Gap of a valence-bond solid of spins 5/2 and 3

An infinite chain repeats the sites A, B, C, of spins 5/2, 5/2, 3. H = Σhᵢ has P(4) + 3P(5) on AB, P(7/2) + 3P(9/2) + 9P(11/2) on BC and P(7/2) + 3P(9/2) + 9P(11/2) on CA, where P(J) projects two neighbours on total spin J. Bound the bulk gap Δ.

All bounds are rounded outwards (lower ones down, upper ones up). The percentage width comes from the printed bounds, as does the percentage after “at least”, which is rounded down.

The ground state Ω has n = 2, 3, 3 spin-½ singlets on AB, BC, CA, which caps J at 3, 5/2, 5/2, and is unique by the AKLT argument. With x = Sᵢ·Sᵢ₊₁:
AB: J = 0, 1, 2, 3, 4, 5 has x = −35/4, −31/4, −23/4, −11/4, 5/4, 25/4, so h = −(4x + 35)(4x + 31)(4x + 23)(4x + 11)(4x − 35)/19353600
BC, CA: J = 1/2, 3/2, 5/2, 7/2, 9/2, 11/2 has x = −10, −17/2, −6, −5/2, 2, 15/2, so h = (x + 10)(2x + 17)(x + 6)(32x² − 358x + 2073)/997920

Upper bounds. The single mode ΣuᵢSᵢᶻΩ is orthogonal to Ω. Sᵢᶻ raises a bond's total spin J by at most 1, so the bond costs K|uᵢ − uᵢ₊₁|², with K the product of the top J's probability, the mean squared matrix element and the first penalty. Correlations are ⟨SᵢᶻSⱼᶻ⟩ = (Sᵢ+1)(Sⱼ+1)/3 times −n/(n+2) for each bond between.
bond | J: probability | squared element | K | −n/(n+2)
AB | 0: 1/8, 1: 63/200, 2: 7/20, 3: 21/100 | 3 → 4: 20/21 | 1/5 | −1/2
BC | 1/2: 1/3, 3/2: 32/75, 5/2: 6/25 | 5/2 → 7/2: 10/7 | 12/35 | −3/5
CA | 1/2: 1/3, 3/2: 32/75, 5/2: 6/25 | 5/2 → 7/2: 10/7 | 12/35 | −3/5
For uᵢ = (−1)ⁱ a cell has energy 124/35 and squared norm 5512/123, so Δ ≤ 0.0791. Optimizing a plane wave that alters Ω's matrix-product tensors on 1, 2 sites (29, 164 parameters, 0.1 s) gives Δ ≤ 0.0785, 0.0549 at a phase per cell of π. On 1 site, waves with Sᶻ = 0, 1, 2 give 0.0785, 0.0785, 0.237.

On three sites the penalized spins of the two bonds overlap by 6j symbols. The lowest sectors of h₁ + h₂ with several states in which both bonds can be penalized:
sites | total spin | bond spins | overlaps | least nonzero level
ABC | 2 | 4,5 × 7/2,9/2 | [[13√2/42,√22/42], [√33/63,√3/126]] | 0.5493
ABC | 3 | 4,5 × 7/2,9/2,11/2 | [[4√11/21,19√55/462,√66/154], [2√66/63,5√330/1386,√11/462]] | 0.2721
ABC | 4 | 4,5 × 7/2,9/2,11/2 | [[4/7,25√11/154,√6006/462], [2√26/21,5√286/462,1/√924]] | 0.07723
ABC | 5 | 4,5 × 7/2,9/2,11/2 | [[√26/42,25√154/462,√66/22], [√39/9,5√231/198,1/√99]] | 0.6712
BCA | 1 | 7/2 × 7/2 | [[2/7]] | 5/7
BCA | 2 | 7/2,9/2 × 7/2,9/2 | [[38/63,4√11/63], [4√11/63,5/126]] | (882E² − 2891E + 891)(882E² − 4165E + 4293) = 0, E = 0.3444
BCA | 3 | 7/2,9/2,11/2 × 7/2,9/2,11/2 | [[37/63,2√5/9,√6/21], [2√5/9,239/1386,√30/231], [√6/21,√30/231,1/462]] | 0.08613
BCA | 4 | 7/2,9/2,11/2 × 7/2,9/2,11/2 | [[1/21,46√11/231,√6006/231], [46√11/231,191/462,√546/231], [√6006/231,√546/231,1/66]] | (6468E² − 74872E + 149523)(6468E³ − 93296E² + 324411E − 163350) = 0, E = 0.6041
CAB has the same least levels as ABC.
Over all sectors, listed or not, the nonzero levels are at least 0.0772 on ABC and CAB; 0.0861 on BCA. As H² ≥ Σ(hᵢ + hᵢ₊₁)² − Σhᵢ², and h² is at most its largest weight times h, H² ≥ γH holds with γ, set by BC, equal to 0.0772 + 0.0861 − 9, which is not positive.

Lower bounds. Let εₘ be the least nonzero level of m consecutive terms with open ends. Terms more than 1 apart commute, so their products are ≥ 0, and ‖h‖ ≤ 9. Squaring the block and adding its translates, as Knabe did, then gives Δ ≥ (mεₘ − 9)/(m − 1), which no length below makes positive. More flexibly, a semidefinite program makes Σᵢⱼhᵢhⱼ/(m − |i − j|) − γΣhᵢ/m + Y⊗1 − 1⊗Y ≥ 0 on the block, where Y acts on the excited states of m − 1 terms, within each total spin. Over all translates Y cancels and only distant products are missing, so H² ≥ γH and Δ ≥ γ.
m | largest matrix | εₘ ≥ | its total spin and sites | unknowns in Y | γ | seconds
2 | 6 | 0.0772 | 4, ABC | 8 | fails (≈ −1.2) | 0.09
3 | 28 | 0.0717 | 1, CABC | 195 | fails (≈ −0.11) | 0.5
4 | 141 | 0.0646 | 4, ABCAB | 5154 | 0.0428 | 40

What mattered at m = 4. Each version of that inequality is limited by a worst block state (uncertified), whose products at distance 0, 1, … add up to about the best γ, in units of its energy. With Y = 0 it has 18, 32, 32, 18% of its energy on successive terms (averaged over degenerate states), whereas Y forces equal shares, on average over where the block starts.
version | % of its energy in the leading parts of h | products by distance | γ
Y = 0 | BC(7/2): 30.6, CA(7/2): 30.6, AB(4): 28.2, BC(9/2): 3.9, the rest: 6.7 | 1.222, −1.661, 0.211, 0.002 | none
no products beyond distance 1 | AB(4): 28, BC(7/2): 27, CA(7/2): 27, BC(9/2): 6, the rest: 12 | 1.379, −1.766 | none
full | BC(7/2): 31, CA(7/2): 31, AB(4): 30, BC(9/2): 3, the rest: 5 | 1.1662, −1.3386, 0.2122, 0.0030 | 0.0428

So 0.0428 ≤ Δ ≤ 0.0549, a width of 22% of the upper bound. The bound from the best explicit u above is too high by at least 44%.